Is there a bond in the 4fφ state of an electron and the charges 0.8 and 0.6?

An electron in ℝ³ has H = −½Δ − 0.8/r_A − 0.6/r_B in atomic units, with A and B fixed R apart. In ξ = (r_A+r_B)/R and η = (r_B−r_A)/R, the level that becomes 4f in the united atom, 4fφ, has axial angular momentum m = 3, no node in ξ and no node in η. With its energy E(R), does W = E + 0.48/R have a well, or dip under its limit at infinite R?

Bounds are rounded outwards (lower ones down, upper ones up), with the well's depth and R²E rounded down, and distances after "good to" up. The percentage comes from the printed numbers.

At large R, 4fφ becomes A's n = 4 parabolic state with n₁ = 0, n₂ = 0, at −1/50. There W ≈ −1/50 − 3/(25R) + 225/(2R³) (uncertified), which attracts at long range through the charges 0.6 and −0.2 of the fragments.

With E = −2p²/R², 2r_Ar_B(H−E) is the sum of X = −∂(ξ²−1)∂ + 9/(ξ²−1) + p²(ξ²−1) − 1.4Rξ on ξ > 1 and Y = −∂(1−η²)∂ + 9/(1−η²) + p²(1−η²) − 0.2Rη on |η| < 1. X's lowest eigenvalue α and Y's lowest β grow with p and cancel at the level, so 4fφ lies above a trial energy exactly when α + β > 0 there. On Laguerre and Legendre series, X and Y are diagonal plus a sum of squares. Dropping the squares beyond a cut gives exact floors under α and β, and zeroing the coefficients beyond it gives ceilings.
An uncertified scan of the curve suggests three distances, and their energies the trial value W = −0.0223, where p² = 0.24R + 0.01115R²:
R = 20, p² ≈ 9.2600: α ≥ −18.7 and β ≥ 19.8, so α + β ≥ 1.1.
R = 30, p² ≈ 17.235: α ≤ −26.00 and β ≤ 25.93, so α + β ≤ −0.07.
R = 40, p² ≈ 27.440: α ≥ −32.6 and β ≥ 32.7, so α + β ≥ 0.1.
So W is under −0.0223 at 30 but above it at 20 and 40, and has a minimum between. Shorter cuts at N Laguerre and L Legendre terms show how many that takes:
N | L | W(20) ≥ | W(30) ≤ | W(40) ≥ | well? | time
2 | 2 | −0.03824 | −0.02172 | −0.05311 | undecided | 8 ms
2 | 4 | −0.02098 | −0.02231 | −0.02942 | undecided | 8 ms
2 | 6 | −0.02087 | −0.02233 | −0.02244 | undecided | 7 ms
3 | 8 | −0.02072 | −0.02236 | −0.02223 | yes | 8 ms

Closer triples narrow it. W(32) is at least 1.9×10⁻⁵ under W(30) and 1.6×10⁻⁵ under W(34). W(32) is at least 7.7×10⁻⁸ under W(31.8) and 2.7×10⁻⁷ under W(32.2). W(31.94) is at least 2.2×10⁻⁹ under W(31.92) and 1.3×10⁻⁹ under W(31.96). So a minimum lies within 0.02 of 31.94, where W ≤ −0.022389.

Here are more enclosures along 4fφ. The kinetic energy T, and W's slope, which the virial theorem gives as −(W+T)/R from unrounded values, are uncertified.
R | E | W + 1/50 | T | slope
19 | [−0.04550, −0.04549] | [−0.00024, −0.00022] | 0.0303 | −0.00053
26 | [−0.04061, −0.04060] | [−0.00215, −0.00213] | 0.0249 | −0.00010
32 | [−0.03739, −0.03738] | [−0.00239, −0.00238] | 0.0224 | 5×10⁻⁷
40 | [−0.03423, −0.03422] | [−0.00223, −0.00222] | 0.0210 | 3.0×10⁻⁵
51 | [−0.03132, −0.03131] | [−0.00191, −0.00189] | 0.0206 | 2.6×10⁻⁵
80 | [−0.02736, −0.02735] | [−0.00136, −0.00135] | 0.0202 | 1.4×10⁻⁵
120 | [−0.02495, −0.02494] | [−0.00095, −0.00094] | 0.0201 | 7.2×10⁻⁶

To cover the gaps between these points, note that the product RE falls as R grows, with slope −T. So a floor under E at R keeps W ≥ −0.0245 inwards as far as (RE + 0.48)/(−0.0245):
E(120) ≥ −0.025 gives RW ≥ −2.52, good to 103.
E(103) ≥ −0.0258 gives RW ≥ −2.1774, good to 89.
E(89) ≥ −0.0267 gives RW ≥ −1.8963, good to 78.
E(78) ≥ −0.0276 gives RW ≥ −1.6728, good to 68.3.
E(68.3) ≥ −0.0286 gives RW ≥ −1.47338, good to 60.2.
E(60.2) ≥ −0.0297 gives RW ≥ −1.30794, good to 53.4.
E(53.4) ≥ −0.0309 gives RW ≥ −1.17006, good to 47.8.
E(47.8) ≥ −0.0321 gives RW ≥ −1.05438, good to 43.1.
E(43.1) ≥ −0.0333 gives RW ≥ −0.95523, good to 39.
E(39) ≥ −0.0346 gives RW ≥ −0.8694, good to 35.5.
In all, 20 steps reach 0, the shortest 2.4 long at R = 27.3. W ≥ −0.0228 takes 54 steps (0.4 s). W ≥ −0.02245 takes 146 steps (1.0 s).

As the lowest level of its symmetry, 4fφ also has a concave R²E, since in lengths scaled by R it is the minimum of expectation values that are linear in R. So its chords are floors. W ≥ −0.0228 takes 9 chords, among them (coefficients rounded)
10 to 20: R²E from −5.383 to −17.89, so W ≥ 7.124/R² − 0.7707/R ≥ −0.02085
20 to 30: R²E from −17.89 to −34.54, so W ≥ 15.41/R² − 1.185/R ≥ −0.02279
30 to 40: R²E from −34.54 to −54.76, so W ≥ 26.12/R² − 1.542/R ≥ −0.02276
40 to 50: R²E from −54.76 to −78.84, so W ≥ 41.56/R² − 1.928/R ≥ −0.02237
50 to 60: R²E from −78.84 to −106.91, so W ≥ 61.51/R² − 2.327/R ≥ −0.02201
The closer floor −0.022395 takes 16 chords.

So the least W for R ≤ 120 is in [−0.022395, −0.022389], a gap of 0.25% of the depth 0.00238 that comes next. 4fφ is bound by at least 0.00238 hartree (0.064 eV) against −1/50. Multiplying both charges by t, at R/t, multiplies E by t² and the repulsion by t³, so it stays bound for t < 1 + 0.00238×31.94/0.48, which is at least 1.15.